Free energy of a spin-1 Heisenberg cluster of seven sites

Quantum spins a, b, c, d, e, f, g of size 1 have H = ΣJ S·S′ = a·b + a·e + c·d + f·g + 2 (b·c + b·e + c·f + e·f). With ħ and Boltzmann's constant 1, bound F = −T ln Z at T = 4.

Bounds are rounded outwards (lower ones down, upper ones up), and the gaps between them come from the printed numbers.

There are 3⁷ = 2187 states. With X = S(S + 1) = 2, the means mₙ of Hⁿ over them are m₁ = 0, m₂ = ΣJ²XX′/3 = (4×2² + 4×4×2²)/3 = 80/3 and, with one triangle, abe, m₃ = (2/3)ΣΠ(JX) − ΣJ³XX′/6 = (2/3)(16) − 144/6 = −40/3. Exact integer traces give the next ones as 17936/9, −27760/9, 1901576/9, −49955192/81.

Adding angular momenta, a·(b + e) ≥ −3, 2 c·(b + f) ≥ −6, 2 e·(b + f) ≥ −6, c·d ≥ −2 and f·g ≥ −2, so H ≥ −19. Parallel spins give the ceiling 12.

Z/2187 is the mean over the spectrum of φ(x) = exp(−(1/4)x), whose derivatives alternate in sign. A Gauss, Radau or Lobatto rule replaces the spectrum by a few weighted nodes with the same first K moments. It fixes none, one or both of those two ends as nodes, and the others are the roots of an orthogonal polynomial. By Hermite's remainder it overestimates Z if it has a node at −19, and otherwise underestimates it.
K = 2: Radau gives (80/1163) φ(−19) + 0.9312 φ(80/57) ≈ 7.951 + 0.656, so F ≥ −39.372.
   Radau gives (27/32) φ(−20/9) + (5/32) φ(12) ≈ 1.4706 + 0.0078, so F ≤ −32.324.
K = 3: Lobatto gives 0.02905 φ(−19) + 0.8630 φ(−130/151) + 0.1079 φ(12) ≈ 3.358 + 1.070 + 0.005, so F ≥ −36.718.
   Gauss, from the roots of 6x² + 3x − 160, gives 0.4758 φ((−3 − √3849)/12) + 0.5242 φ((−3 + √3849)/12) ≈ 1.845 + 0.153, so F ≤ −33.529.
K = 4: Radau, from the roots of 29235x² − 67149x − 664840, gives 0.01028 φ(−19) + 0.5908 φ(−3.757) + 0.3989 φ(6.054) ≈ 1.188 + 1.511 + 0.088, so F ≥ −34.862.
   Radau, from the roots of 2775x² + 14298x − 45310, gives 0.28690 φ(−7.3684) + 0.6585 φ(2.216) + 0.05456 φ(12) ≈ 1.8103 + 0.3784 + 0.0027, so F ≤ −33.899.
K = 5: Lobatto, from the roots of 293487x² + 750366x − 5447894, gives 0.004655 φ(−19) + 0.38844 φ(−5.7725) + 0.5638 φ(3.216) + 0.04315 φ(12) ≈ 0.538 + 1.645 + 0.252 + 0.002, so F ≥ −34.325.
   Gauss, from the roots of x³ + 1.3587x² − 74.054x − 22.898, gives 0.15790 φ(−9.1656) + 0.6395 φ(−0.3079) + 0.2026 φ(8.115) ≈ 1.5614 + 0.6907 + 0.0266, so F ≤ −34.055.
K = 6: Radau, from the roots of x³ − 1.6987x² − 67.032x + 46.630, gives 0.0019508 φ(−19) + 0.22754 φ(−7.7401) + 0.61326 φ(0.6885) + 0.15725 φ(8.750) ≈ 0.225 + 1.576 + 0.516 + 0.018, so F ≥ −34.154.
   Radau, from the roots of x³ + 7.07543x² − 44.5987x − 116.241, gives 0.099302 φ(−10.308) + 0.5335 φ(−2.111) + 0.3390 φ(5.343) + 0.02821 φ(12) ≈ 1.3066 + 0.9043 + 0.0891 + 0.0014, so F ≤ −34.095.

Twenty traces took 5 s. Gaps are relative to −T ln 2187 − F, which is 3.35 at the last row's midpoint, and K = 11 is skipped.
K | F ≥ | F ≤ | gap
6 | −34.154 | −34.095 | 1.8%
7 | −34.118 | −34.106 | 0.36%
8 | −34.1103 | −34.1081 | 0.066%
9 | −34.10890 | −34.10856 | 0.010%
10 | −34.108674 | −34.108626 | 0.0014%
12 | −34.10863842 | −34.10863763 | 2.4×10⁻⁵%
For the lower bound at K = 6, the bond-by-bond floor −24 gives −34.194, and the floor −13.81 from a certified diagonalization gives −34.124.

The susceptibility has χT = tr M²e^(−H/T)/Z, with M = ΣSᶻ. The same rules bound that trace, on the spectrum weighted by M², and it is divided by the opposite bound on Z. The mean of M² over all states is ΣX/3 = 14/3, that of M²H is (2/9)ΣJXX′ = 32/3, and higher powers of H give 464/3, 21536/27, 1014112/81, 19164592/243. With K = 12:
T | F ≥ | F ≤ | χT ≥ | χT ≤
16 | −123.886 | −123.885 | 4.058 | 4.059
8 | −63.211 | −63.210 | 3.559 | 3.560
4 | −34.109 | −34.108 | 2.835 | 2.836
2 | −21.478 | −21.476 | 2.099 | 2.102
1 | −16.91 | −16.71 | 1.30 | 2.11